Extended Bose–Hubbard model on the rectangular lattice at fixed chemical potential: moment bootstrap

Each site of the infinite rectangular lattice holds any number of bosons, n = b†b. A site has 2 horizontal bonds and 2 vertical bonds.
H = −Σ_horizontal (b_i†b_j + h.c.) − ½ Σ_vertical (b_i†b_j + h.c.) + ½ Σ_horizontal n_i n_j + ¼ Σ_vertical n_i n_j + (3/2) Σ n_i(n_i − 1) − (5/2) Σ n_i.
Bound e, the lowest energy per site over all particle numbers.

Bounds and proved ranges are rounded outwards (lower ends down, upper ends up). Gaps come from the rounded bounds.

For a first lower bound, dropping (b_i − b_j)†(b_i − b_j) ≥ 0 and n_i n_j ≥ 0 from every bond leaves (3/2)n(n − 1) − (11/2)n on each site. For n = 0, 1, 2, … this convex function starts 0, −11/2, −8, −15/2, −4, so e ≥ −8.

Trial states give the upper bounds −3.950 from a mean-field product with ⟨n⟩ = 1.39 and |⟨b⟩| = 1.13; −4.033 from a product of clusters of 4 sites.

The bootstrap works with the moments of a large periodic lattice's ground state, which stays a ground state when averaged over the space group, complex conjugation and the global phase. Let 1 be a neighbour of site 0 across a horizontal bond and 2 be a neighbour across a vertical bond, and average over the choices. Then
e = −(5/2)⟨n⟩ + (3/2)⟨b†²b²⟩ − 2⟨b₀†b₁⟩ − ⟨b₀†b₂⟩ + ½⟨n₀n₁⟩ + ¼⟨n₀n₂⟩.
Minimizing this under constraints that the ground state obeys gives a lower bound. For any operators O, the matrix ⟨O†O′⟩ is positive (positivity), and ⟨[H, O]⟩ = 0 (stationarity). As no O can lower the energy, the matrix G(O, O′) = ½⟨O†[H, O′] + O′†[H, O]⟩ is positive too (stability). For example,
G(b, b) = (5/2)⟨n⟩ − 3⟨b†²b²⟩ + 2⟨b₀†b₁⟩ + ⟨b₀†b₂⟩ − ⟨n₀n₁⟩ − ½⟨n₀n₂⟩
G(b†, b†) = −5/2 + 5⟨n⟩ + 3⟨b†²b²⟩ − 2⟨b₀†b₁⟩ − ⟨b₀†b₂⟩ + ⟨n₀n₁⟩ + ½⟨n₀n₂⟩
G(n, n) = 2⟨b₀†b₁⟩ + ⟨b₀†b₂⟩
G(b², b²) = 2⟨b†²b²⟩ − 6⟨b†³b³⟩ + 4⟨b₀†²b₀b₁⟩ + 2⟨b₀†²b₀b₂⟩ − 2⟨b₀†²b₁†b₀²b₁⟩ − ⟨b₀†²b₂†b₀²b₂⟩
G(b†b², b†b²) = −½⟨b†²b²⟩ − (13/2)⟨b†³b³⟩ − 3⟨b†⁴b⁴⟩ + 4⟨b₀†²b₀b₁⟩ + 2⟨b₀†²b₀b₂⟩ − ⟨b₀†²b₁†b₀²b₁⟩ − ½⟨b₀†²b₂†b₀²b₂⟩ + 2⟨b₀†³b₀²b₁⟩ + ⟨b₀†³b₀²b₂⟩ − ⟨b₀†³b₁†b₀³b₁⟩ − ½⟨b₀†³b₂†b₀³b₂⟩
G(b†², b†²) = −4 + 34⟨n⟩ + 34⟨b†²b²⟩ + 6⟨b†³b³⟩ − 8⟨b₀†b₁⟩ − 4⟨b₀†b₂⟩ + 8⟨n₀n₁⟩ + 4⟨n₀n₂⟩ − 4⟨b₀†²b₀b₁⟩ − 2⟨b₀†²b₀b₂⟩ + 2⟨b₀†²b₁†b₀²b₁⟩ + ⟨b₀†²b₂†b₀²b₂⟩
G(b, b†b²) = −½⟨b†²b²⟩ − 3⟨b†³b³⟩ + 2⟨b₀†²b₀b₁⟩ + ⟨b₀†²b₀b₂⟩ − ⟨b₀†²b₁†b₀²b₁⟩ − ½⟨b₀†²b₂†b₀²b₂⟩

The first rung is positivity for the operators 1, b₀², b₀³, and b, b† and n on site 0 and its 4 neighbours. Later rungs add stationarity and stability, which grow with the moments in use, and these groups of operators with their adjoints (not counting any that the first rung has):
hops (8 operators): b_i†b_j, n_j on bonds at site 0
far (40 operators): b within three steps
two-step (28 operators): b_i†b_k for two-step paths that contain site 0
cubics (42 operators): b_i, n_i b_i, n_i b_j, b_i†b_j² on the hops' bonds
pairs (17 operators): b_i², b_i b_j there
quartics (25 operators): b_i†²b_i², b_i†²b_i b_j, n_i n_j there
integers: ⟨O†(n₀ − m)(n₀ − m − 1)O′⟩ is positive, for m = 0…3 and O of degree 2 or less
Each dual certificate is checked in interval arithmetic. Its residual is controlled by a priori bounds ⟨b†ᵏbᵏ⟩ ≤ 2.9, 5.2, 8.2, 13, … for k = 1, 2, …, which follow from G(bᵏ, bᵏ) ≥ 0.

Each row keeps the earlier constraints. Where there was a choice, the first column shows the gap that each candidate would leave, and the best was taken. Gaps to −4.033 are relative to the size of the best trial state's hopping energy, which is 3.84.
gap if added | added | moments | largest matrix | e ≥ | gap | seconds (other candidates excluded)
– | first rung | 13 | 6 | −5.445 | 37% | 0.02
– | stationarity and stability | 35 | 6 | −5.445 | 37% | 0.03
hops 10%, far 37%, two-step 17%, cubics 19%, pairs 37%, quartics 33%, integers 32% | hops | 133 | 14 | −4.420 | 10% | 0.07
far 10%, two-step 7.2%, cubics 7.7%, pairs 8.6%, quartics 7.5%, integers 10% | two-step | 175 | 42 | −4.309 | 7.2% | 0.1
far 6.9%, cubics 6.1%, pairs 5.8%, quartics 5.3%, integers 7.2% | quartics | 381 | 67 | −4.235 | 5.3% | 0.3
far 4.9%, cubics 4.8%, pairs 5.1%, integers 5.2% | cubics | 855 | 67 | −4.218 | 4.8% | 2
far 3.7%, pairs 4.8%, integers 4.8% | far | 1688 | 67 | −4.176 | 3.7% | 7
pairs 3.7%, integers 3.7% | integers | 1704 | 67 | −4.176 | 3.7% | 10
– | pairs | 1704 | 67 | −4.176 | 3.7% | 8
The last rung has 120 stationarity equations. Its gap is 5.7% without stability, 4.9% without cubics, 4.8% without far, 4.7% without two-step, 4.6% without hops, 4.3% without quartics, 3.8% without stationarity and still 3.7% without integers or without pairs.

Some optimal moments of the first and last rungs follow. They are uncertified, and quantities at an optimum use their unrounded values. Extremizing a moment on the last rung, with the energy held below the best trial state's, proves a range for it. A dash marks a first-rung moment that isn't in e, or a range that wasn't calculated.
moment | first rung | last rung | proved range
⟨n⟩ | 1.56 | 1.41 | 1.31 to 1.49
⟨b†²b²⟩ | 0.86 | 1.26 | 1.02 to 1.44
⟨b₀†b₁⟩ | 1.56 | 1.32 | 1.16 to 1.39
⟨b₀†b₂⟩ | 1.556 | 1.280 | –
⟨n₀n₁⟩ | 2.420 | 1.826 | –
⟨b†³b³⟩ | – | 0.679 | –
At the last optimum, G(b, b†b²)² ≤ G(b, b) G(b†b², b†b²) reads 0.596² ≤ 0.893 × 2.38. The density is strictly between 1 and 2, which excludes a Mott insulator of integer filling. In all, −4.176 ≤ e ≤ −4.033. Fitted to the last rung's moments, the operator A ≈ b₀ + 0.35n₀b₀ − 0.57 Σ_horizontal b_j − 0.26 Σ_vertical b_j + 0.064n₀ Σ_horizontal b_j + 0.0026n₀ Σ_vertical b_j + 0.028 Σ_horizontal n_j b_j + 0.017 Σ_vertical n_j b_j has ⟨A†A⟩ = 0.0035 before rounding, against 1.4 for its first term alone, so its square is a nearly tight constraint.

With stationarity, stability, hops, two-step and quartics added, at other chemical potentials:
coefficient of Σ n | e ≥ | trial state's e | ⟨n⟩
−1 | −2.37 | −2.19 | 0.82 to 1.19
−7/4 | −3.24 | −3.04 | 1.00 to 1.37
−13/4 | −5.37 | −5.14 | 1.35 to 1.72
−4 | −6.63 | −6.39 | 1.52 to 1.89